A donor with 25 nuclei, in a field

An electron spin 1/2 has H = 100 Sᶻ + Σ A S·I (model values, MHz) with 1 × ²⁰⁹Bi (I = 9/2, A = 4) and 24 × ²⁹Si (I = 1/2, A = 3). Bound the lowest energy E at M = Sᶻ + Σ Iᶻ = −12, 0 and 5.

Bounds are rounded outwards (lower ones down, upper ones up), and the pieces' minima and the coefficients in Hψ/ψ are rounded down. Gains and percentages come from the printed bounds.

A star of bonds has no sign problem, so by Perron–Frobenius each group's total spin K is maximal in the lowest state, K = (9/2, 12). Give each a piece A S·K + βSᶻ − μm, with m = Sᶻ + Kᶻ. These sum to H − μM if Σβ = 100 + μ, and then E ≥ μM + the sum of their minima. Their lower Breit–Rabi levels are −A/4 − μm − ½√(A²(K+½)² + 2Aβm + β²), or AK/2 ± β/2 − μm in the stretched states m = ±(K+½). With μ = 0, β = (51, 49) gives E ≥ −35.034 − 43.142 = −78.176 at every M.

Barta's bound is E ≥ min Hψ/ψ for any ψ > 0, with the off-diagonal elements made negative. View a group as 2K qubits with n up, and take ψ = Π zⁿ. To the diagonal energy, flip-flops add −Σ|A|z(2K − n)/2 with the electron up, and −Σ|A|n/(2z) with it down.

M = −12. The basis state Sᶻ = −1/2, Kᶻ = (1/2, −12) gives E ≤ −(100 + 4×1/2 − 3×12)/2 = −33. With μ = −2.3 the minima are:
  A = 4, β = 34, at m = −2: −1 − 4.6 − ½√(20² − 544 + 34²) ≥ −21.506
  A = 3, β = 63.7, at m = −19/2: −0.75 − 21.85 − ½√(37.5² − 3630.9 + 63.7²) ≥ −44.008
So E ≥ −21.506 − 44.008 + 27.6 = −37.914. With z = (2.03, 1.01), Hψ/ψ is at least:
  electron up, Σn = 4: −49.9 + 6.06n₁ + 3.015n₂, least at (0, 4): −37.84
  electron down, Σn = 5: −23 − 2.986n₁ − 2.986n₂, least at (5, 0): −37.93
So E ≥ −37.93 by Barta. Diagonalizing 11 states certifies [−37.3867, −37.3866], with ⟨Kᶻ⟩ ≈ (−2.07, −9.51).

M = 0. The basis state Sᶻ = −1/2, Kᶻ = (9/2, −4) gives E ≤ −(100 + 4×9/2 − 3×4)/2 = −53. With μ = −1.4 the minima are:
  A = 4, β = 26.6, at m = 2: −1 + 2.8 − ½√(20² + 425.6 + 26.6²) ≥ −17.778
  A = 3, β = 72, at m = −3/2: −0.75 − 2.1 − ½√(37.5² − 648 + 72²) ≥ −41.393
So E ≥ −17.778 − 41.393 = −59.171. With z = (3.6, 3.6), Hψ/ψ is at least:
  electron up, Σn = 16: −171.4 + 9.2n₁ + 6.9n₂, least at (0, 16): −61
  electron down, Σn = 17: −23 − 2.556n₁ − 1.917n₂, least at (9, 8): −61.34
So E ≥ −61.34 by Barta. Diagonalizing 20 states certifies [−58.4206, −58.4205], with ⟨Kᶻ⟩ ≈ (1.78, −1.33).

M = 5. The basis state Sᶻ = −1/2, Kᶻ = (9/2, 1) gives E ≤ −(100 + 4×9/2 + 3×1)/2 = −60.5. With μ = −1.3 the minima are:
  A = 4, β = 26, at m = 3: −1 + 3.9 − ½√(20² + 624 + 26²) ≥ −17.716
  A = 3, β = 72.7, at m = 1/2: −0.75 + 0.65 − ½√(37.5² + 218.1 + 72.7²) ≥ −41.663
So E ≥ −17.716 − 41.663 − 6.5 = −65.879. With z = (5, 6.99), Hψ/ψ is at least:
  electron up, Σn = 21: −318.64 + 12n₁ + 11.985n₂, least at (0, 21): −66.955
  electron down, Σn = 22: −23 − 2.4n₁ − 1.715n₂, least at (9, 13): −66.895
So E ≥ −66.955 by Barta. Diagonalizing 20 states certifies [−65.0737, −65.0736], with ⟨Kᶻ⟩ ≈ (2.80, 2.66).

Each bound's distance from the upper end of E's enclosure, relative to that end's gain below the basis state. The last two bounds optimize a log ψ that is quadratic in the n's:
M | gain | pieces | Barta | quadratic, lower | quadratic, upper
−12 | 4.3866 | 12% | 12% | −37.3930 (0.15%) | −37.3866 (<0.01%)
0 | 5.4205 | 14% | 54% | −58.490 (1.3%) | −58.4204 (<0.01%)
5 | 4.5736 | 18% | 41% | −65.19 (2.5%) | −65.0734 (<0.01%)